Lattice gas on the Shastry–Sutherland lattice, with V₁, V₂, W₁ and W₂

The infinite Shastry–Sutherland lattice has sites (1,−2), (−2,−1), (2,1), (−1,2), repeated with periods (6,0) and (0,6), with metric R² = x² + y². Each site has an occupation n = 0 or 1, and H = Σ V nᵢnⱼ + Σ W nᵢnⱼnₖ, counting each pair once, with couplings labelled by symmetry class. W₁ acts on every image of the triangle (2,1), (−1,2), (1,4) (1 per site). W₂ acts on every image of the right triangle (1,−2), (2,1), (−1,2) (2 per site).

class | R² | example | pairs per site
1 | 8 | (4,−1) to (2,1) | 1/2
2 | 10 | (2,1) to (−1,2) | 2

Bound the least energy per site E₀ at each density θ from 0 to 1, for (V₁, V₂, W₁, W₂) = (6, 3, −2, −1), (10, 4, −3, 1), (3, 3, 1, 1), (5, 1, −1, 1), (−5, 3, −1, 1), (4, −3, 2, 1), (4, 4, −1, −1), (12, 5, 3, −3), (4, 1, 1, −1) and (5, 3, 2, −1).

With spatial averages θ = ⟨n⟩, P = ⟨nᵢnⱼ⟩ and T = ⟨nᵢnⱼnₖ⟩, the energy per site is E = (1/2)V₁P₁ + 2V₂P₂ + W₁T₁ + 2W₂T₂. An inequality that holds in every state of a small cluster can be averaged over all the cluster's symmetry images. That makes it a linear constraint on these moments in any configuration, periodic or not. Below, a, b, c, … are the values on a cluster's sites, in order, and brackets give the classes of their pairs. Coexisting domains of two structures attain the chord between their points (θ, E). Kanamori's method proves a chord to be E₀ by writing E minus the chord as a sum of nonnegative terms.

For (6, 3, −2, −1), E = 3P₁ + 6P₂ − 2T₁ − 2T₂. A search of periodic cells suggests these structures, with moments (θ, P₁, P₂, T₁, T₂):
I: the empty lattice; (0, 0, 0, 0, 0); E = 0
II: particles only where y ≡ 1, 5 mod 9 (12-site cell); (1/3, 0, 0, 0, 0); E = 0
III: particles only where 3x − y ≡ 1, 11 mod 12 (8-site cell); (1/2, 0, 1/4, 0, 1/4); E = 1
IV: the full lattice; (1, 1, 1, 1, 1); E = 5

On the triangle a (2,1), b (−1,2), c (1,4) [ab, ac in class 2; abc in T₁], ⟨ab(1−c) + ac(1−b)⟩ = 2P₂ − 2T₁, so L₁ = P₂ − T₁ ≥ 0.
On the right triangle a (1,−2), b (2,1), c (−1,2) [ab in class 2; abc in T₂], L₂ = ⟨ab(1−c)⟩ = P₂ − T₂ ≥ 0.
Chord I–II is exact, as E = 2L₁ + 2L₂ + 3P₁ + 2P₂ ≥ 0.
On (2,1), (−1,2), (1,4) [bc in class 1; ab, ac in 2; abc in T₁], L₃ = ⟨(1−a)(1−b)(1−c)⟩ = 1 − 3θ + P₁ + 2P₂ − T₁ ≥ 0.
Chord II–III is exact, as E − (6θ − 2) = 2L₂ + 2L₃ + P₁ ≥ 0.
On (4,−1), (2,1) [in class 1], L₄ = ⟨(1−a)(1−b)⟩ = 1 − 2θ + P₁ ≥ 0.
Chord III–IV is exact, as E − (8θ − 3) = 2L₂ + 2L₃ + L₄ ≥ 0.

So at chemical potential μ the ground state has θ = 1/3 for 0 < μ < 6 and θ = 1/2 for 6 < μ < 8. A linear program at fixed θ also bounds E₀, starting from the range that the one-site moment leaves each term alone (Fréchet's inequalities). The table gives its bound at the θ of II and III as larger clusters are admitted, and the worst gap there, relative to the 23/27 by which II beats a random arrangement with the same θ, which has E = 23/27.

θ | 1/3 | 1/2 | gap
each term alone (Fréchet) | −4/3 | −2 | 352%
plus L on ≤ 3 sites | 0 | 1 | 0

For (10, 4, −3, 1), E = 5P₁ + 8P₂ − 3T₁ + 2T₂. The candidates are:
I: θ = 0, E = 0
II: θ = 1/3, E = 0
V: particles only where x ≡ 1 mod 3 (4-site cell); (1/2, 0, 1/4, 0, 0); E = 2
VI: vacancies only where y ≡ 1, 5 mod 9 (12-site cell); (2/3, 1/3, 1/3, 0, 1/6); E = 14/3
VII: vacancies only where x + y ≡ 1 mod 3 (4-site cell); (3/4, 1/2, 1/2, 1/4, 1/4); E = 25/4
IV: θ = 1, E = 12

Chord I–II is exact, as E = 3L₁ + 5P₁ + 5P₂ + 2T₂ ≥ 0.
Chord II–V is exact, as E − (12θ − 4) = 4L₃ + P₁ + T₁ + 2T₂ ≥ 0.
On the square a (1,−2), b (−2,−1), c (2,1), d (−1,2), add these lines, whose means follow the arrows:
  −(a + b + c + d) → −4θ
  abc + abd + acd + bcd → 4T₂
Over 2⁴ states the least sum is −2, so L₅ = 1 − 2θ + 2T₂ ≥ 0.
Chord V–VI is exact, as E − (16θ − 6) = 4L₃ + L₄ + L₅ + T₁ ≥ 0.
On (2,1), (−1,2) [in class 2], L₆ = ⟨(1−a)(1−b)⟩ = 1 − 2θ + P₂ ≥ 0.
Chord VI–VII is exact, as E − (19θ − 8) = 3L₃ + 2L₄ + L₅ + 2L₆ ≥ 0.
On (1,−2), (2,1), (−1,2) [ab, bc in class 2; abc in T₂], L₇ = ⟨b(1−a)(1−c)⟩ = θ − 2P₂ + T₂ ≥ 0.
Chord VII–IV is exact, as E − (23θ − 11) = 3L₃ + 2L₄ + 6L₆ + 2L₇ ≥ 0.
So θ = 1/3 for 0 < μ < 12, θ = 1/2 for 12 < μ < 16, θ = 2/3 for 16 < μ < 19 and θ = 3/4 for 19 < μ < 23.

For (3, 3, 1, 1), E = (3/2)P₁ + 6P₂ + T₁ + 2T₂. The candidates are:
I: θ = 0, E = 0
II: θ = 1/3, E = 0
VIII: particles only where x ≡ 1 mod 2 (4-site cell); (1/2, 1/2, 0, 0, 0); E = 3/4
VI: θ = 2/3, E = 17/6
VII: θ = 3/4, E = 9/2
IV: θ = 1, E = 21/2

Chord I–II is exact, as E = (3/2)P₁ + 6P₂ + T₁ + 2T₂ ≥ 0.
Chord II–VIII is exact, as E − ((9/2)θ − 3/2) = (3/2)L₃ + 3P₂ + (5/2)T₁ + 2T₂ ≥ 0.
Chord VIII–VI is exact, as E − ((25/2)θ − 11/2) = (3/2)L₃ + L₅ + 3L₆ + (5/2)T₁ ≥ 0.
On the sites of L₁, L₈ = ⟨a(1−b)(1−c)⟩ = θ − 2P₂ + T₁ ≥ 0.
Chord VI–VII is exact, as E − (20θ − 21/2) = (3/2)L₄ + L₅ + 8L₆ + L₈ ≥ 0.
Chord VII–IV is exact, as E − (24θ − 27/2) = (3/2)L₄ + 12L₆ + 2L₇ + L₈ ≥ 0.
So θ = 1/3 for 0 < μ < 9/2, θ = 1/2 for 9/2 < μ < 25/2, θ = 2/3 for 25/2 < μ < 20 and θ = 3/4 for 20 < μ < 24. At θ = 1/2 the linear program's bound, with Fréchet's inequalities always kept, drops from 3/4 to 0 without L₃. No other single L matters there.

For (5, 1, −1, 1), E = (5/2)P₁ + 2P₂ − T₁ + 2T₂. The candidates are:
I: θ = 0, E = 0
II: θ = 1/3, E = 0
V: θ = 1/2, E = 1/2
VII: θ = 3/4, E = 5/2
IV: θ = 1, E = 11/2

Chord I–II is exact, as E = L₁ + (5/2)P₁ + P₂ + 2T₂ ≥ 0.
Chord II–V is exact, as E − (3θ − 1) = L₃ + (3/2)P₁ + 2T₂ ≥ 0.
Chord V–VII is exact, as E − (8θ − 7/2) = L₃ + (3/2)L₄ + L₅ ≥ 0.
Chord VII–IV is exact, as E − (12θ − 13/2) = L₃ + (3/2)L₄ + 4L₆ + 2L₇ ≥ 0.
So θ = 1/3 for 0 < μ < 3, θ = 1/2 for 3 < μ < 8 and θ = 3/4 for 8 < μ < 12. At θ = 1/2 the linear program's bound drops from 1/2 to 0 without L₃. No other single L matters there.

For (−5, 3, −1, 1), E = −(5/2)P₁ + 6P₂ − T₁ + 2T₂. The candidates are:
I: θ = 0, E = 0
VIII: θ = 1/2, E = −5/4
IX: vacancies only where x + y ≡ 3 mod 12 (8-site cell); (3/4, 3/4, 1/2, 1/2, 1/4); E = 9/8
IV: θ = 1, E = 9/2

On the sites of L₃, ⟨b(1−a)(1−c) + c(1−a)(1−b)⟩ = 2θ − 2P₁ − 2P₂ + 2T₁, so L₉ = θ − P₁ − P₂ + T₁ ≥ 0.
Chord I–VIII is exact, as E + (5/2)θ = (7/2)L₁ + (5/2)L₉ + 5P₂ + 2T₂ ≥ 0.
Chord VIII–IX is exact, as E − ((19/2)θ − 6) = (7/2)L₁ + L₅ + 5L₆ + (5/2)L₉ ≥ 0.
Chord IX–IV is exact, as E − ((27/2)θ − 9) = (7/2)L₁ + 9L₆ + 2L₇ + (5/2)L₉ ≥ 0.
So θ = 1/2 for −5/2 < μ < 19/2 and θ = 3/4 for 19/2 < μ < 27/2.

For (4, −3, 2, 1), E = 2P₁ − 6P₂ + 2T₁ + 2T₂. The candidates are:
I: θ = 0, E = 0
V: θ = 1/2, E = −3/2
VII: θ = 3/4, E = −1
IV: θ = 1, E = 0

Chord I–V is exact, as E + 3θ = 2L₇ + L₈ + 2P₁ + T₁ ≥ 0.
Chord V–VII is exact, as E − (2θ − 5/2) = 2L₄ + (1/2)L₅ + L₇ + 2L₈ ≥ 0.
Chord VII–IV is exact, as E − (4θ − 4) = 2L₄ + 2L₆ + 2L₇ + 2L₈ ≥ 0.
So θ = 1/2 for −3 < μ < 2 and θ = 3/4 for 2 < μ < 4. At θ = 1/2 the linear program's bound drops from −3/2 to −2 without L₇ and −2 without L₈. No other single L matters there.

For (4, 4, −1, −1), E = 2P₁ + 8P₂ − T₁ − 2T₂. The candidates are:
I: θ = 0, E = 0
II: θ = 1/3, E = 0
VIII: θ = 1/2, E = 1
X: vacancies only where x − y ≡ 1, 11 mod 12 (8-site cell); (3/4, 1/2, 1/2, 1/4, 1/2); E = 15/4
IV: θ = 1, E = 7

Chord I–II is exact, as E = L₁ + 2L₂ + 2P₁ + 5P₂ ≥ 0.
Chord II–VIII is exact, as E − (6θ − 2) = 2L₂ + 2L₃ + 2P₂ + T₁ ≥ 0.
On a (1,−2), b (4,−1), c (2,1), d (−1,2), e (1,4), add:
  c + d → 2θ
  −(bc + de) → −2P₁
  −ce → −P₂
  be − bd → 0, in a further class 5, with R² = 34
  2(abc + cde) → 4T₁
  −2acd → −2T₂
Over 2⁵ states the least sum is 0, so L₁₀ = 2θ − 2P₁ − P₂ + 4T₁ − 2T₂ ≥ 0.
Chord VIII–X is exact, as E − (11θ − 9/2) = L₂ + 3L₃ + (3/2)L₆ + (1/2)L₁₀ ≥ 0.
Chord X–IV is exact, as E − (13θ − 6) = 2L₂ + L₃ + L₄ + 4L₆ ≥ 0.
So θ = 1/3 for 0 < μ < 6, θ = 1/2 for 6 < μ < 11 and θ = 3/4 for 11 < μ < 13. At θ = 1/2 the linear program's bound drops from 1 to 0 without L₃. No other single L matters there.

For (12, 5, 3, −3), E = 6P₁ + 10P₂ + 3T₁ − 6T₂. The candidates are:
I: θ = 0, E = 0
II: θ = 1/3, E = 0
III: θ = 1/2, E = 1
X: θ = 3/4, E = 23/4
IV: θ = 1, E = 13

Chord I–II is exact, as E = 6L₂ + 6P₁ + 4P₂ + 3T₁ ≥ 0.
Chord II–III is exact, as E − (6θ − 2) = 6L₂ + 2L₃ + 4P₁ + 5T₁ ≥ 0.
On the sites of L₁₀, add:
  d − (b + e) → −θ
  be − bd → 0, in class 5
  2abc + cde → 3T₁
  −2acd → −2T₂
Over 2⁵ states the least sum is −1, so L₁₁ = 1 − θ + 3T₁ − 2T₂ ≥ 0.
Chord III–X is exact, as E − (19θ − 17/2) = L₂ + (9/2)L₃ + (3/2)L₄ + (5/2)L₁₁ ≥ 0.
Chord X–IV is exact, as E − (29θ − 16) = 6L₂ + 6L₄ + 10L₆ + 3L₈ ≥ 0.
So θ = 1/3 for 0 < μ < 6, θ = 1/2 for 6 < μ < 19 and θ = 3/4 for 19 < μ < 29. At θ = 1/2 the linear program's bound drops from 1 to 5/6 without L₂ and 0 without L₃. No other single L matters there.

For (4, 1, 1, −1), E = 2P₁ + 2P₂ + T₁ − 2T₂. The candidates are:
I: θ = 0, E = 0
III: θ = 1/2, E = 0
X: θ = 3/4, E = 5/4
IV: θ = 1, E = 3

Chord I–III is exact, as E = 2L₂ + 2P₁ + T₁ ≥ 0.
Chord III–X is exact, as E − (5θ − 5/2) = L₂ + (1/2)L₃ + (3/2)L₄ + (1/2)L₁₁ ≥ 0.
Chord X–IV is exact, as E − (7θ − 4) = 2L₂ + 2L₄ + 2L₆ + L₈ ≥ 0.
So θ = 1/2 for 0 < μ < 5 and θ = 3/4 for 5 < μ < 7. At θ = 1/2 the linear program's bound drops from 0 to −1/6 without L₂. No other single L matters there.

For (5, 3, 2, −1), E = (5/2)P₁ + 6P₂ + 2T₁ − 2T₂. The candidates are:
I: θ = 0, E = 0
II: θ = 1/3, E = 0
III: θ = 1/2, E = 1
VI: θ = 2/3, E = 5/2
X: θ = 3/4, E = 15/4
IV: θ = 1, E = 17/2

Chord I–II is exact, as E = 2L₂ + (5/2)P₁ + 4P₂ + 2T₁ ≥ 0.
Chord II–III is exact, as E − (6θ − 2) = 2L₂ + 2L₃ + (1/2)P₁ + 4T₁ ≥ 0.
On a (1,−2), b (4,−1), c (2,1), d (−1,2), e (5,2), f (1,4), add:
  c → θ
  −bc → −P₁
  abc + bce + cdf → 3T₁
  −(acd + cef) → −2T₂
Over 2⁶ states the least sum is 0, so L₁₂ = θ − P₁ + 3T₁ − 2T₂ ≥ 0.
Chord III–VI is exact, as E − (9θ − 7/2) = 3L₃ + (1/2)L₁₁ + (1/2)L₁₂ + 2T₁ ≥ 0.
Chord VI–X is exact, as E − (15θ − 15/2) = L₃ + (3/2)L₄ + 4L₆ + L₁₁ ≥ 0.
Chord X–IV is exact, as E − (19θ − 21/2) = 2L₂ + (5/2)L₄ + 8L₆ + 2L₈ ≥ 0.
So θ = 1/3 for 0 < μ < 6, θ = 1/2 for 6 < μ < 9, θ = 2/3 for 9 < μ < 15 and θ = 3/4 for 15 < μ < 19. At θ = 2/3 the linear program's bound drops from 5/2 to 43/18 without L₃. No other single L matters there.

The searches whose results were kept took 0.4 s.